Conditions for an energy difference from 2-RDM bounds: 4 electrons in 8 orbitals of TiH⁺

TiH⁺. It lies along z. Bond lengths in Å: Ti–H 1.73. We keep 4 electrons in 8 localized ROHF/def2-TZVP orbitals of the triplet, and freeze the other 18. Filled in the mean field: 1 = σ(Ti–H). Half filled: 2 = dx²−y²(Ti), 3 = dyz(Ti). Empty: 4 = sd(Ti), 5 = dxz(Ti), 6 = σ*(Ti–H), 7 = outer dyz(Ti), 8 = outer d(Ti). Outer orbitals lie beyond the valence shells.

H = Σ h_pq E_pq + ½ Σ (pq|rs)(E_pq E_rs − δ_qr E_ps), where E_pq = a_p†a_q + b_p†b_q, and a and b annihilate up and down electrons. Our bounds are for this finite model, defined by these rounded integrals, with h_pq = h_qp, (pq|rs) = (qp|rs) = (rs|pq) and all others zero. Repulsion integrals under 12 were replaced by their mean field. All energies are in millihartree.
h11 = −1774, h22 = −1902, h33 = −1933, h44 = −1689, h55 = −1911, h66 = −1417, h77 = −968, h88 = −955, h12 = 52, h14 = 150, h16 = −14, h18 = −20, h24 = 22, h26 = 37, h28 = 189, h37 = 183, h46 = 264, h48 = −12, h68 = −40
(11|11) = 513, (11|22) = 324, (11|33) = 341, (11|44) = 301, (11|55) = 341, (11|66) = 355, (11|77) = 253, (11|88) = 244, (22|22) = 665, (22|33) = 610, (22|44) = 495, (22|55) = 608, (22|66) = 390, (22|77) = 358, (22|88) = 386, (33|33) = 672, (33|44) = 514, (33|55) = 602, (33|66) = 406, (33|77) = 383, (33|88) = 364, (44|44) = 445, (44|55) = 487, (44|66) = 348, (44|77) = 326, (44|88) = 323, (55|55) = 632, (55|66) = 396, (55|77) = 356, (55|88) = 365, (66|66) = 353, (66|77) = 289, (66|88) = 279, (77|77) = 294, (77|88) = 269, (88|88) = 292
(14|14) = 15, (16|16) = 87, (17|17) = 12, (23|23) = 29, (24|24) = 23, (25|25) = 21, (26|26) = 12, (28|28) = 72, (34|34) = 12, (35|35) = 25, (37|37) = 73, (45|45) = 14, (46|46) = 56, (48|48) = 14, (56|56) = 12, (67|67) = 16, (68|68) = 17, (78|78) = 16
(11|14) = −35, (11|16) = −108, (11|26) = −12, (11|28) = −30, (11|37) = −27, (11|46) = −40, (11|68) = 24, (22|12) = −25, (22|14) = −54, (22|16) = 61, (22|18) = 20, (22|24) = −16, (22|26) = −17, (22|28) = −143, (22|37) = −133, (22|46) = −126, (22|48) = 19, (22|68) = 20, (33|12) = −25, (33|14) = −62, (33|16) = 61, (33|24) = −23, (33|26) = −17, (33|28) = −132, (33|37) = −150, (33|46) = −141, (44|12) = −17, (44|14) = −44, (44|16) = 46, (44|24) = −17, (44|28) = −85, (44|37) = −93, (44|46) = −101, (55|12) = −25, (55|14) = −59, (55|16) = 57, (55|18) = 19, (55|26) = −23, (55|28) = −126, (55|37) = −128, (55|46) = −129, (55|48) = 13, (55|68) = 19, (66|14) = −37, (66|16) = −20, (66|26) = −13, (66|28) = −55, (66|37) = −53, (66|46) = −65, (77|14) = −22, (77|16) = 27, (77|28) = −47, (77|37) = −45, (77|46) = −49, (88|14) = −19, (88|16) = 31, (88|28) = −46, (88|37) = −47, (88|46) = −46
(14|28) = 21, (14|37) = 23, (14|46) = 25, (16|28) = −17, (16|37) = −20, (16|46) = −22, (28|37) = 58, (28|46) = 49, (37|46) = 53, (67|78) = −13

Let Δ be the energy of the lowest singlet with 4 electrons less that of the lowest triplet with 4, which is a spin gap within these orbitals. The difference of two lower bounds only estimates Δ. A rigorous window takes each lower bound against the other state's upper bound, so its width is the sum of the two gaps. Which conditions narrow it? The variational 2-RDM (two-electron reduced density matrix) lower bound, or bootstrap, is a semidefinite program. Its unknowns are the one- and two-body moments (expectation values), and it minimizes ⟨H⟩ under conditions that the true state meets. The moments that it finds, the minimizer, need not be those of any state. They can be taken real, and averaged over spin rotations and the changes of orbitals' signs that leave H unchanged. For an open shell, averaging over rotations makes the program smaller but the bound weaker. We start with the sum rules ⟨N⟩ = 4, ⟨E_pq N⟩ = 4⟨E_pq⟩ and ⟨S²⟩ = 2 for the triplet, or ⟨N⟩ = 4, ⟨E_pq N⟩ = 4⟨E_pq⟩ and ⟨S²⟩ = 0 for the singlet, and with ⟨O†O⟩ ≥ 0 for every O that removes two electrons (the P condition), adds two (Q) or moves one (G). At each step we try further conditions, going on to larger ones, up to a limit, if none gains much. We shortlist them by their results, and from that list keep for both states the cheapest that narrows the window at least nine tenths as much as the best. Where a cost differs between the states we give the larger.

For orbital 1, say, α1 = a1†a1, β1 = b1†b1, α1′ = 1 − α1, n1 = E11, m1 = 2 − n1, q1 = n1 − 1, S1 is its spin, and s1 and d1 project on single and double occupation. Numbers are computed in floating point unless they are called proved. Proved bounds are rounded outwards. Unproved energies and gains can be off by 1 in their last digit, as we round them so that they add up. Working uses the printed numbers, an expectation value given without working uses the unrounded moments, and a 0 may be a small number rounded.

The upper bounds come from trial states. Their main configurations are given as the number of electrons in each orbital, with their weights rounded down.
With 4 electrons, the lowest triplet eigenvector is at −4977.053, with 21100000 97.1%, 01100200 1.3%, 11010010 0.30%, 11100100 0.22%, 10110001 0.21%, 20000011 0.21%.
With 4 electrons, the lowest singlet eigenvector is at −4930.079, with 22000000 56.7%, 20200000 22.3%, 21010000 13.5%, 20020000 1.2%, 12010000 1.1%, 02000200 0.84%.
They put Δ at 46.974.

Step 1. P, Q and G leave gaps of 3.774 and 5.827. So the difference of the two lower bounds has an error of −2.053, and the window on Δ has width 9.601.

We look at the triplet. We show a few of the moments, rounded, in units of 10⁻⁴. We mostly pick ones that differ a lot from the trial state's, or that a test below depends on.
moment | meaning | trial state | minimizer
d6 | σ*(Ti–H) doubly occupied | 133 | 178
n4 | electrons in sd(Ti) | 84 | 776
q3 | excess electrons in dyz(Ti) | −72 | −753
s3 | dyz(Ti) singly occupied | 9928 | 9245
S4·S6 | spin correlation of sd(Ti) and σ*(Ti–H) | −2 | 67
E61² | a pair from σ(Ti–H) to σ*(Ti–H) | −2270 | −2579
E82E73 | electrons from dx²−y²(Ti) to outer d(Ti) and from dyz(Ti) to outer dyz(Ti) | −467 | −711
Against the trial state, the minimizer changes the terms of H that move no electrons by +8.64. Among the others, it saves most on moving two electrons from dx²−y²(Ti) and dyz(Ti) to outer dyz(Ti) and outer d(Ti) (−2.84), then a pair from σ(Ti–H) to σ*(Ti–H) (−2.69), then an electron from σ(Ti–H) to σ*(Ti–H) (−1.73).

To find the numbered tests, we scan thousands of simple inequalities at the minimizer, and pick a few that it breaks, favouring short ones with a large estimated gain. For contrast, we sometimes add one that it meets.

(1) The spin of sd(Ti) can couple to σ*(Ti–H) only while that holds one electron, and S4·S6 is −¾ in a singlet and ¼ in a triplet. So S4·S6 ≤ ¼ s6.
⟨¼ s6 − S4·S6⟩ = ¼(66) − 67 = −50.5, which is impossible. The trial state gives 12.9.

We look at the singlet. The unit is now 10⁻⁵.
moment | meaning | trial state | minimizer
d7 | outer dyz(Ti) doubly occupied | 103 | 205
n5 | electrons in dxz(Ti) | 341 | 9065
m1n6 | holes in σ(Ti–H) times electrons in σ*(Ti–H) | 6812 | 10236
S4·S5 | spin correlation of sd(Ti) and dxz(Ti) | 0 | −3468
E61² | a pair from σ(Ti–H) to σ*(Ti–H) | −23255 | −27673
Against the trial state, the minimizer changes the terms of H that move no electrons by +6.63. Among the others, it saves most on moving a pair from σ(Ti–H) to σ*(Ti–H) (−3.84), then an electron from σ(Ti–H) to σ*(Ti–H) (−3.80), then an electron from dx²−y²(Ti) to sd(Ti) (−1.81).

Erdahl's T1 condition is ⟨O†O + OO†⟩ ≥ 0 for any sum O of products of three annihilators. The three-body terms cancel.
(2) This tests the amplitude for moving an electron from sd(Ti) to σ*(Ti–H) with the T1 operators u = a1b1a6, v = a1a6b6 and w = a1b1a4, writing (u,v) for ⟨u†v + vu†⟩.
(u,u) = ⟨α1β1α6 + α1′β1′α6′⟩ = ⟨α6 + α1′β1′ − α1′α6 − β1′α6⟩ = 3178 + 2333 − 2740 − 2377 = 394
(v,v) = ⟨α1α6β6 + α1′α6′β6′⟩ = ⟨α1′ − α1′α6 − α1′β6 + α6β6⟩ = 4745 − 2740 − 2377 + 2258 = 1886
(w,w) = ⟨α1β1α4 + α1′β1′α4′⟩ = ⟨α4 + α1′β1′ − α1′α4 − β1′α4⟩ = 12687 + 2333 − 3035 − 1694 = 10291
(u,v) = ⟨b6†b1α1′ − b6†b1α6⟩ = −1210 − (−799) = −411
(u,w) = ⟨a6†a4 − a6†a4α1′ − a6†a4β1′⟩ = −2391 − (−572) − 97 = −1916
(v,w) = ⟨−a6†b6†b1a4⟩ = −1085
For O = 5u + 2v + w, (O,O) = 25(394) + 4(1886) + 10291 + 20(−411) + 10(−1916) + 4(−1085) = −4035, which is impossible. The trial state gives 1821.

(3) X = α3 + α7 − β7 takes integer values, so X(X − 1) ≥ 0.
⟨½X(X − 1)⟩ = ⟨β7 + α3α7 − α3β7 − α7β7⟩ = 301 + 0 − 134 − 205 = −38, which is impossible. The trial state gives 0.1.

T2 is like T1, but for products of a creator followed by two annihilators. T2′ extends T2 by letting each of its two squares add its own single annihilators, on any of the same orbitals, to O. Braces limit O to some orbitals. Three sets in braces give the orbitals for each of O's three factors. Doublet or quartet limits O to that spin. We can ask that a few orbitals have a positive reduced density matrix, with only the electron numbers and spins that the other orbitals can complete. Its higher moments are new unknowns, shared with any other condition on those orbitals.
A condition's cost is its number of Lagrange multipliers: one for an equation or inequality, and r(r + 1)/2 for each spin block with r rows, which makes 6304 for P, Q and G. Its gain is the rise in the bound when we add it and solve again.
To search for good orbitals for a type of condition, we estimate the gains of many choices for one state, solve with up to three of the most promising, and list the best for that state. Other candidates may just take the orbitals of a numbered test. In all we solve with 12 conditions, and list 8.
condition | cost | triplet's gain | singlet's gain | error | width
density matrix of {4,6} | 15 | 0.285 | 0.046 | −2.292 | 9.270
density matrix of {3,7} | 15 | 0.000 | 0.031 | −2.022 | 9.570
T1 on {1,4,6} | 37 | 0.070 | 0.212 | −1.911 | 9.319
T2′ on {3,7} | 81 | 0.000 | 0.031 | −2.022 | 9.570
quartet T1 on {1,2,3,4,5,6} | 210 | 0.014 | 0.000 | −2.067 | 9.587
quartet T2 on {1,2,4,6} | 300 | 0.352 | 1.053 | −1.352 | 8.196
(2) for every choice of orbitals | 336 | 0.000 | 0.079 | −1.974 | 9.522
T1 on {1,6}{1,2,4,6}{1,2,6,8} | 451 | 0.224 | 0.595 | −1.682 | 8.782
We keep quartet T2 on {1,2,4,6}, and the gaps become 3.422 and 4.774.

Step 2. The singlet has the larger gap. The unit is now 10⁻⁴.
moment | meaning | trial state | minimizer
d7 | outer dyz(Ti) doubly occupied | 10 | 19
n5 | electrons in dxz(Ti) | 34 | 1206
S1·S7 | spin correlation of σ(Ti–H) and outer dyz(Ti) | 0 | 5
S4·S5 | spin correlation of sd(Ti) and dxz(Ti) | 0 | −447
E61² | a pair from σ(Ti–H) to σ*(Ti–H) | −2325 | −2603

The negative eigenvalues of the whole T1 matrix, over spin orbitals, add up to −161 in those units, with most weight on products of the orbitals 116 (36%), 118 (19%), 144 (11%) and 146 (9%). Those of T2 add up to −5483, led by 3†16 (6%), 6†16 (3%), 6†36 (3%) and 3†18 (3%).

(4) W = 5 S3·S7 − 3 S1·S7 vanishes unless outer dyz(Ti) has an unpaired electron. If only orbital 3 has one too, W ≥ −15/4, and if only 1 has, W ≥ −¾. If both have, W is ½ in the quartet and −4 or 3 in the doublets. So W ≥ −4 s7.
⟨4 s7 + 5 S3·S7 − 3 S1·S7⟩ = 4(23) + 5(−23) − 3(5) = −38, which is impossible. The trial state gives 7. Mixing in 38/45 ≈ 84% of the trial state would repair it, so alone it can close at most that much of the gap.

We solve with 26 conditions, and list 11. From a long list like this one we also drop some at random, but never the best of all for that state.
condition | cost | triplet's gain | singlet's gain | error | width
(4) alone | 1 | 0.000 | 0.037 | −1.315 | 8.159
T2′ on {3,7} | 81 | 0.000 | 0.035 | −1.317 | 8.161
density matrix of {1,3,7} | 91 | 0.115 | 0.155 | −1.312 | 7.926
T1 on {1,2,4,6} | 220 | 0.073 | 0.224 | −1.201 | 7.899
density matrix of {1,2,6,8} | 507 | 0.614 | 1.749 | −0.217 | 5.833
T1 on {1,6}{1,2,4,8}{2,4,6,8} | 573 | 0.165 | 0.358 | −1.159 | 7.673
T1 on {1,4,6}{1,4,8}{2,6,8} | 583 | 0.179 | 0.111 | −1.420 | 7.906
T2′ on {3,7}†{1,4,6}{1,7,8} | 1217 | 0.060 | 0.170 | −1.242 | 7.966
T1 on {1,6}{1,2,4,7,8}{2,4,6,7,8} | 1411 | 0.208 | 0.417 | −1.143 | 7.571
T1 on {1,2,4,6,7,8} | 2695 | 0.341 | 0.459 | −1.234 | 7.396
T2′ on {1,2,4,6} | 2928 | 0.900 | 0.598 | −1.654 | 6.698
We keep the density matrix of {1,2,6,8}, and the gaps become 2.808 and 3.025.

Step 3. The singlet has the larger gap.
moment | meaning | trial state | minimizer
d7 | outer dyz(Ti) doubly occupied | 10 | 19
n5 | electrons in dxz(Ti) | 34 | 877
q3n5 | excess electrons in dyz(Ti) times electrons in dxz(Ti) | −34 | −877
S4·S5 | spin correlation of sd(Ti) and dxz(Ti) | 0 | −343
E42 | an electron from dx²−y²(Ti) to sd(Ti) | −3392 | −3071

(5) X = α3 + α5 + α7 − β7 takes integer values, so X(X − 1) ≥ 0.
⟨½X(X − 1)⟩ = ⟨β7 + α3α5 + α3α7 − α3β7 + α5α7 − α5β7 − α7β7⟩ = 33 + 0 + 0 − 18 + 0 − 0 − 19 = −4, which is impossible. The trial state gives 0.

We solve with 17 conditions, and list 11.
condition | cost | triplet's gain | singlet's gain | error | width
(5) alone | 1 | 0.000 | 0.027 | −0.190 | 5.806
density matrix of {3,5,7} | 91 | 0.000 | 0.028 | −0.189 | 5.805
T1 on {1,6}{1,2,4}{2,4,6} | 181 | 0.093 | 0.105 | −0.205 | 5.635
T2 on {3,7}†{1,6,7}{1,4,6,8} | 991 | 0.010 | 0.158 | −0.069 | 5.665
T1 on {1,4,6}{1,4,6}{2,3,4,6,7,8} | 1081 | 0.145 | 0.120 | −0.242 | 5.568
quartet T2 on {1,2,4,6,8} | 1275 | 0.062 | 0.288 | +0.009 | 5.483
quartet T1 | 1596 | 0.000 | 0.000 | −0.217 | 5.833
T2′ on {1,2,4,6} | 2928 | 0.536 | 0.315 | −0.438 | 4.982
quartet T2 on {1,2,4,5,6,8} | 4095 | 0.065 | 0.465 | +0.183 | 5.303
T1 on {1,2,4,5,6,7,8} | 6958 | 0.280 | 0.215 | −0.282 | 5.338
T2′ on {1,2,4,6,8}†{1,2,4,8}{1,4,6,8} | 9150 | 0.866 | 0.811 | −0.272 | 4.156
We keep T2′ on {1,2,4,6,8}†{1,2,4,8}{1,4,6,8}, and the gaps become 1.942 and 2.214. The window is narrower, but the two errors cancel less well than before.

Step 4. The singlet has the larger gap. The unit is now 10⁻⁵.
moment | meaning | trial state | minimizer
d7 | outer dyz(Ti) doubly occupied | 103 | 216
n5 | electrons in dxz(Ti) | 341 | 5210
q2 | excess electrons in dx²−y²(Ti) | 33790 | 23697
q3n5 | excess electrons in dyz(Ti) times electrons in dxz(Ti) | −340 | −5210
E41E73 | electrons from σ(Ti–H) to sd(Ti) and from dyz(Ti) to outer dyz(Ti) | −3358 | −5805

(6) The spin of outer dyz(Ti) can't pair fully with dyz(Ti) and outer d(Ti) at once. They have spin j ≤ 1, and its product with a spin ½ is at least −(j + 1)/2. So S7·(S3 + S8) ≥ −s7.
⟨s7 + S3·S7 + S7·S8⟩ = 364 + (−329) + (−10) = 25, so it holds. The trial state gives 81.

(7) X = α3 + β5 + α7 − β7 takes integer values, so X(X − 1) ≥ 0.
⟨½X(X − 1)⟩ = ⟨β7 + α3β5 + α3α7 − α3β7 + β5α7 − β5β7 − α7β7⟩ = 398 + 0 + 0 − 219 + 0 − 0 − 216 = −37, which is impossible. The trial state gives 0.2.

We solve with 10 conditions, and list 6.
condition | cost | triplet's gain | singlet's gain | error | width
(7) alone | 1 | 0.000 | 0.014 | −0.258 | 4.142
quartet T1 | 1596 | 0.000 | 0.000 | −0.272 | 4.156
T2′ on {1,4,5,6} | 2928 | 0.096 | 0.000 | −0.368 | 4.060
T2′ on {1,3,4,7} | 2928 | 0.001 | 0.132 | −0.141 | 4.023
quartet T2 on {1,2,3,4,6,7} | 4095 | 0.002 | 0.344 | +0.070 | 3.810
T1 on {1,2,3,4,5,6,7} | 6958 | 0.133 | 0.110 | −0.295 | 3.913
We keep quartet T2 on {1,2,3,4,6,7}, and the gaps become 1.940 and 1.870.

Step 5. The triplet has the larger gap. The unit is now 10⁻⁴.
moment | meaning | trial state | minimizer
q3 | excess electrons in dyz(Ti) | −72 | −286
s3 | dyz(Ti) singly occupied | 9928 | 9713
m1n7 | holes in σ(Ti–H) times electrons in outer dyz(Ti) | 48 | 108
S5·S6 | spin correlation of dxz(Ti) and σ*(Ti–H) | 0 | 34
E82E73 | electrons from dx²−y²(Ti) to outer d(Ti) and from dyz(Ti) to outer dyz(Ti) | −467 | −667

(8) The spin of dxz(Ti) can couple to σ*(Ti–H) only while that holds one electron. So S5·S6 ≤ ¼ s6.
⟨¼ s6 − S5·S6⟩ = ¼(57) − 34 = −19.75, which is impossible. The trial state gives 11.1.

(9) X = α4 + α6 + α7 + β7 − α1′ takes integer values, so X(X − 1) ≥ 0.
⟨½X(X − 1)⟩ = ⟨α1′ − α1′α4 − α1′α6 − α1′α7 − α1′β7 + α4α6 + α4α7 + α4β7 + α6α7 + α6β7 + α7β7⟩ = 233 − 67 − 164 − 25 − 29 + 10 + 10 + 11 + 4 + 3 + 7 = −7, which is impossible. The trial state gives 1.

We solve with 10 conditions, and list 8.
condition | cost | triplet's gain | singlet's gain | error | width
(9) alone | 1 | 0.015 | 0.000 | +0.055 | 3.795
density matrix of {5,6} | 15 | 0.038 | 0.000 | +0.032 | 3.772
T2 on {4,6}†{5}{1,6} | 46 | 0.062 | 0.000 | +0.008 | 3.748
(8) for every choice of orbitals | 56 | 0.038 | 0.000 | +0.032 | 3.772
density matrix of {1,4,6,7} | 507 | 0.152 | 0.161 | +0.079 | 3.497
quartet T1 | 1596 | 0.000 | 0.000 | +0.070 | 3.810
T2′ on {1,4,5,6} | 2928 | 0.094 | 0.000 | −0.024 | 3.716
T1 on {1,2,3,4,5,6,7} | 6958 | 0.131 | 0.065 | +0.004 | 3.614
We keep the density matrix of {1,4,6,7}, and the gaps become 1.788 and 1.709.

Step 6. The triplet has the larger gap.
moment | meaning | trial state | minimizer
d6 | σ*(Ti–H) doubly occupied | 133 | 140
q3 | excess electrons in dyz(Ti) | −72 | −269
s3 | dyz(Ti) singly occupied | 9928 | 9729
S5·S6 | spin correlation of dxz(Ti) and σ*(Ti–H) | 0 | 35
E72E83 | electrons from dx²−y²(Ti) to outer dyz(Ti) and from dyz(Ti) to outer d(Ti) | 466 | 656

(10) W = S1·S6 − S5·S6 vanishes unless σ*(Ti–H) has an unpaired electron. If only orbital 1 has one too, W ≥ −¾, and if only 5 has, W ≥ −¼. If both have, W is 0 in the quartet and ±½√3 in the doublets. So, rounding down, W ≥ −⅞ s6.
⟨⅞ s6 + S1·S6 − S5·S6⟩ = ⅞(55) + (−28) − 35 ≈ −14.9, which is impossible. The trial state gives 9.3.

We solve with 6 conditions, and list 5.
condition | cost | triplet's gain | singlet's gain | error | width
density matrix of {1,5,6} | 91 | 0.103 | 0.007 | −0.017 | 3.387
T2 on {5,6}†{1,2,5,6}{1,4,5,6} | 1291 | 0.088 | 0.001 | −0.008 | 3.408
quartet T1 | 1596 | 0.000 | 0.000 | +0.079 | 3.497
T1 on {1,2,3,4,5,6,7} | 6958 | 0.054 | 0.012 | +0.037 | 3.431
T1 on {1,2,3,4,6,7,8} | 6958 | 0.061 | 0.004 | +0.022 | 3.432
We keep the density matrix of {1,5,6}, and the gaps become 1.685 and 1.702.

For comparison, P, Q and G would leave 3.283 and 4.836 with all of T1 at a cost of 15792, or 0.193 and 0.331 with all of T2′ at a cost of 164856.

For the member of the multiplet with Sz = S, which S₊ annihilates, instead of the average over rotations, P, Q and G alone would cost 18200 and leave an energy gap of 1.147 for the triplet.

For the conditions that we kept, the Lagrange multipliers write H as a constant plus terms with nonnegative expectation values (a sum-of-squares certificate, too long to print). Rounding them and the trial states, checking in exact arithmetic and rounding the result outwards proves −4978.739 ≤ E(triplet) ≤ −4977.052 and −4931.781 ≤ E(singlet) ≤ −4930.078.
So 45.271 ≤ Δ ≤ 48.661.